Five impenetrable particles of unequal masses

Point particles of masses 3, 1, 1, 4 and 3 keep that order in a hard box of length 1. H = −Σ(1/mᵢ)∂ᵢ², and ψ vanishes at every contact, so this is a billiard in a 5-simplex. Bound its ground energy E, in units of π².

Bounds are rounded outwards (lower ones down, upper ones up). Percentages come from the printed bounds.

Equal masses m are free fermions with E = 55/m, and adding mass lowers E, so 55/4 ≤ E ≤ 55.

Let s₀, …, s₅ be the gaps. Their product φ is positive, and its local energy Hφ/φ, whose minimum is a lower bound (Barta), is 2/(3s₀s₁) + 2/(s₁s₂) + 2/(s₂s₃) + 1/(2s₃s₄) + 2/(3s₄s₅). Apply AM–GM with the weights (6, 7, 8, 3, 7)/31. The resulting monomial is least at s = (6, 13, 15, 11, 10, 7)/62, so π²E ≥ 8×31³/(6⁶·7¹⁴·8⁸·10¹⁰·11¹¹·12³·13¹³·15¹⁵·18⁶·21⁷)^(1/31), or E ≥ 17.50.

Dropping the kinetic energy of every (k + 1)-th particle turns it into a wall that may stand anywhere. A block between walls costs e/length², and by Hölder the blocks together cost at least (Σ∛e)³. Unequal blocks are triangles and tetrahedra, certified by finite elements. Their e and all cube roots are rounded down.

k | frozen particles | blocks' masses and e | cost
1 | 1, 3, 5 | (1) 1; (4) 1/4 | (1 + 0.629)³ ≥ 4.322
1 | 2, 4 | (3) 1/3; (1) 1; (3) 1/3 | (0.693 + 1 + 0.693)³ ≥ 13.58
2 | 1, 4 | (1, 1) 5; (3) 1/3 | (1.709 + 0.693)³ ≥ 13.85
2 | 2, 5 | (3) 1/3; (1, 4) 2.812 | (0.693 + 1.411)³ ≥ 9.314
2 | 3 | (3, 1) 3.111; (4, 3) 1.450 | (1.459 + 1.131)³ ≥ 17.37
3 | 1, 5 | (1, 1, 4) 9.474 | (2.115)³ ≥ 9.460
3 | 2 | (3) 1/3; (1, 4, 3) 6.896 | (0.693 + 1.903)³ ≥ 17.49
3 | 3 | (3, 1) 3.111; (4, 3) 1.450 | (1.459 + 1.131)³ ≥ 17.37
3 | 4 | (3, 1, 1) 10.12; (3) 1/3 | (2.163 + 0.693)³ ≥ 23.29

Each particle moves in k of its k + 1 rows, so E ≥ 4.322 + 13.58 ≥ 17.90, E ≥ (13.85 + 9.314 + 17.37)/2 ≥ 20.26 and E ≥ (9.460 + 17.49 + 17.37 + 23.29)/3 ≥ 22.53. From above, try Πsᵃ, with a power a for each gap.

gap | adjacent Σ1/m | a | Σ(1/m)/(2a − 1) | mean s
s₀ | 1/3 | 1 | 1/3 | 3/22 = 0.136
s₁ | 1/3 + 1 = 4/3 | 3/2 | 2/3 | 4/22 = 0.182
s₂ | 1 + 1 = 2 | 7/4 | 4/5 | 4.5/22 = 0.205
s₃ | 1 + 1/4 = 5/4 | 3/2 | 5/8 | 4/22 = 0.182
s₄ | 1/4 + 1/3 = 7/12 | 5/4 | 7/18 | 3.5/22 = 0.159
s₅ | 1/3 | 1 | 1/3 | 3/22 = 0.136

With Σ(2a + 1) = 22 and the fourth column's sum, Dirichlet's integral gives π²E ≤ 21×20×(1133/360)/4. A polynomial factor improves on it:

degree | terms | E ≤ | excess over 23.29 | time
0 | 1 | 33.49 | 44% | 4 ms
1 | 6 | 32.74 | 41% | 5 ms
2 | 21 | 30.62 | 31% | 6 ms
3 | 56 | 29.70 | 28% | 10 ms

So 23.29 ≤ E ≤ 29.70, where the lower bound is the cost of freezing particle 4, since each row is a bound by itself. The last trial state has the mean gaps (0.125, 0.194, 0.222, 0.190, 0.147, 0.122).